Young-diagram inequalities for the SU(5) sawtooth chain

For each n ∈ ℤ, the sites aₙ and bₙ have five states (colours), P swaps two sites, and

H = Σₙ [2 [P(aₙ, bₙ) + P(bₙ, aₙ₊₁)] + P(aₙ, aₙ₊₁)].

Bound the ground-state energy per cell, e, in exact rationals.

Bounds and percentage ranges are rounded outwards (lower ends down, upper ends up), but values after ≈ are rounded to the nearest. The gap and percentages come from the printed bounds.

Averaged over n, let x = ⟨P(aₙ, bₙ) + P(bₙ, aₙ₊₁)⟩/2 and y = ⟨P(aₙ, aₙ₊₁)⟩, so that e = 4x + y. A block here is two groups of sites, with one coupling inside each and one between them. The sum P(A) of all swaps in a group equals Σ(column − row) over the boxes of its Young diagram, which has at most five rows and is written by row lengths. The swaps across are P(A; B) = P(A ∪ B) − P(A) − P(B), and α⊗β → γ gives the diagrams of A, B and A ∪ B. A block's lowest level, averaged over its images under the lattice's symmetries, is a linear inequality on the means, and a linear program combines these.

Single bonds give x ≥ −1 and y ≥ −1, so e ≥ −4 − 1 = −5. Such blocks of three, four, five or six gain nothing in x and y alone.

Bring in the uncoupled p = ⟨P(aₙ, bₙ₊₁) + P(bₙ, aₙ₊₂)⟩/2, which must cancel in the end:
- 2P(a₁, a₂; b₁) − P(a₁, a₂) is least for [11]⊗[1] → [111], at 2(−3 + 1) − (−1) = −3, tied with [2]⊗[1] → [21], so 4x − y ≥ −3.
- 2P(a₁, b₂; a₂) − P(a₁, b₂) is least for [11]⊗[1] → [111], at 2(−3 + 1) − (−1) = −3, tied with [2]⊗[1] → [21], so 2x + 2y − p ≥ −3.
- P(a₁, b₁, b₂, a₃, b₃; a₂) is least for [2111]⊗[1] → [21111], at −9 + 5 = −4, so 2x + 2y + p ≥ −4.
Then e = (3/5)(4x − y) + (2/5)(2x + 2y − p) + (2/5)(2x + 2y + p) ≥ −9/5 − 6/5 − 8/5 = −23/5 = −4.6. An optimal point is x = −19/20, y = −4/5, p = −1/2.

Bring in the uncoupled q = ⟨P(bₙ, bₙ₊₁)⟩, r = ⟨P(aₙ, aₙ₊₂)⟩ and t = ⟨P(bₙ, bₙ₊₂)⟩, which must cancel in the end:
- 4P(a₁, b₁, b₂, a₃; a₂) − P(a₁, b₁, b₂, a₃) is least for [1111]⊗[1] → [11111], at 4(−10 + 6) − (−6) = −10, tied with [211]⊗[1] → [2111], [31]⊗[1] → [311] and [4]⊗[1] → [41], so 6x + 8y − 2p − q − r ≥ −10.
- 2P(b₁, a₂, b₂, a₃; a₁, b₃) + P(b₁, a₂, b₂, a₃) is least for [1111]⊗[2] → [21111], at 2(−9 + 6 − 1) + (−6) = −14, tied with [211]⊗[11] → [21111], so 7x + 3y + 5p + 3q + 2r + 2t ≥ −14.
- P(a₁, a₂, b₂, b₃; b₁, a₃) − P(b₁, a₃) is least for [1111]⊗[2] → [21111], at (−9 + 6 − 1) − 1 = −5, tied with [211]⊗[11] → [21111], [211]⊗[2] → [2211] and [22]⊗[2] → [222], so 4x + y − p + q + r + t ≥ −5.
- 2P(b₁, b₂; a₂) − P(b₁, b₂) is least for [11]⊗[1] → [111], at 2(−3 + 1) − (−1) = −3, tied with [2]⊗[1] → [21], so 4x − q ≥ −3.
- 2P(a₁, a₃; a₂) − P(a₁, a₃) is least for [11]⊗[1] → [111], at 2(−3 + 1) − (−1) = −3, tied with [2]⊗[1] → [21], so 4y − r ≥ −3.
- 2P(b₁, b₃; b₂) − P(b₁, b₃) is least for [11]⊗[1] → [111], at 2(−3 + 1) − (−1) = −3, tied with [2]⊗[1] → [21], so 4q − t ≥ −3.
Then e = (3/70)(6x + 8y − 2p − q − r) + (11/315)(7x + 3y + 5p + 3q + 2r + 2t) + (4/45)(4x + y − p + q + r + t) + (11/14)(4x − q) + (73/630)(4y − r) + (10/63)(4q − t) ≥ −3/7 − 22/45 − 4/9 − 33/14 − 73/210 − 10/21 = −159/35 ≈ −4.5429. An optimal point is x = −33/35, y = −27/35, p = −17/35, q = −27/35, r = −3/35, t = −3/35.

All two-group blocks of up to six among seven consecutive sites (ordered a₁, b₁, a₂, …), with 9 unknowns, stay at −159/35. The uncoupled p, q, r and t were picked with hindsight, by trying subsets of the means in this program's certificate.

From above, take products of antisymmetrized blocks. A swap is −1 inside one, and between blocks its mean is the chance of equal colours. Periods of 1, 2, 3, 4 and 5 cells were searched.
- Single sites, repeated every two cells: give colour 1 to a₁, colour 2 to b₁, b₂ and colour 3 to a₂. Then x = 0 and y = 0, so e ≤ 0.
- Pairs, repeated every two cells: antisymmetrize a₁b₁ in colours {1, 2} and a₂b₂ in colours {3, 4}. Then x = (−2×1 + 2×0)/4 = −1/2 and y = 0, so e ≤ −2.
- Up to five sites, repeated every five cells: antisymmetrize a₁b₁a₂b₂a₃ in a singlet and b₃a₄b₄a₅b₅ in a singlet. Then x = (−8×1 + 2×1/5)/10 = −19/25 and y = (−3×1 + 2×1/5)/5 = −13/25, so e ≤ −89/25 = −3.56.

Numerically, weighted clusters of 7 sites certify e ≥ −4.377 (0.5 s), and a matrix-product state of bond dimension 32 certifies e ≤ −4.050 (9 s). The gap between the rational bounds −159/35 and −89/25 is 0.983, about 19% of the best upper bound's depth below the infinite-temperature energy of 1. By the numerical bounds, the rational lower bound's own error is 16 to 51% of that gap.

The matrix-product state has x = −0.871, y = −0.566, p = −0.120, q = −0.510, r = 0.152 and t = 0.216 (uncertified).